Contact wells on a network of wires

A network has the vertices A, B, C, D, E, wires of lengths AB = 1, AC = 1, BD = 2 and BE = 1, and one infinite lead at A, one infinite lead at B and one infinite lead at C. A continuous ψ on it has the energy ∫ψ′² − Σgᵢψ(i)², with g = (3, 1, 1, −1/2, 2) at the vertices. Enclose the lowest energy E₀.

Bounds are rounded outwards (lower ones down, upper ones up). Gaps and percentages come from the rounded numbers as printed.

At fixed values v on the wells, the least ∫(ψ′² + κ²ψ²) is κv·Mv. A stretch of length L adds coth κL to M's diagonal at both ends and −1/sinh κL between them, and a half-line adds 1. So E₀ ≥ −κ² exactly when κM − diag g ≥ 0, and as no off-diagonal entry is positive it is enough that κ(Mv)ᵢ ≥ gᵢvᵢ for one positive v. Rational e^κ makes M rational.

κ = ln 12 gives (coth, 1/sinh) = (145/143, 24/143) for L = 1 and (20737/20735, 288/20735) for L = 2. With v = (1, 1, 1, 1, 1),
  (35/13) ln 12 ≥ 3, as (Mv)₁ = 433/143 − 24/143 − 24/143 = 35/13
  (6934/1885) ln 12 ≥ 1, as (Mv)₂ = −24/143 + 83522/20735 − 288/20735 − 24/143 = 6934/1885
  (24/13) ln 12 ≥ 1, as (Mv)₃ = −24/143 + 288/143 = 24/13
  (143/145) ln 12 ≥ −1/2, as (Mv)₄ = −288/20735 + 20737/20735 = 143/145
  (11/13) ln 12 ≥ 2, as (Mv)₅ = −24/143 + 145/143 = 11/13
so E₀ ≥ −ln²12 > −6.18.

κ = ln 8 gives (coth, 1/sinh) = (65/63, 16/63) for L = 1 and (4097/4095, 128/4095) for L = 2. With v = (1, 1, 1, 1, 4),
  (23/9) ln 8 ≥ 3, as (Mv)₁ = 193/63 − 16/63 − 16/63 = 23/9
  (11314/4095) ln 8 ≥ 1, as (Mv)₂ = −16/63 + 16642/4095 − 128/4095 − 64/63 = 11314/4095
  (16/9) ln 8 ≥ 1, as (Mv)₃ = −16/63 + 128/63 = 16/9
  (63/65) ln 8 ≥ −1/2, as (Mv)₄ = −128/4095 + 4097/4095 = 63/65
  (244/63) ln 8 ≥ 8, as (Mv)₅ = −16/63 + 260/63 = 244/63
so E₀ ≥ −ln²8 > −4.33.

κ = ln 7 gives (coth, 1/sinh) = (25/24, 7/24) for L = 1 and (1201/1200, 49/1200) for L = 2. Then v = (0, 1, 0, 0, 8) has Mv = (−7/24, 2101/1200, 0, −49/1200, 193/24), and κv·Mv = (2101/1200 + 193/3) ln 7 < 1 + 128 = Σgv². So E₀ ≤ −ln²7 < −3.78.

So −4.33 ≤ E₀ ≤ −3.78, a gap of 14% of |E₀|. Numerically (uncertified) E₀ ≈ −3.869. On the same scale the lower bounds −6.18 and −4.33 miss it by 60% and 12%, and the upper by 2.3%.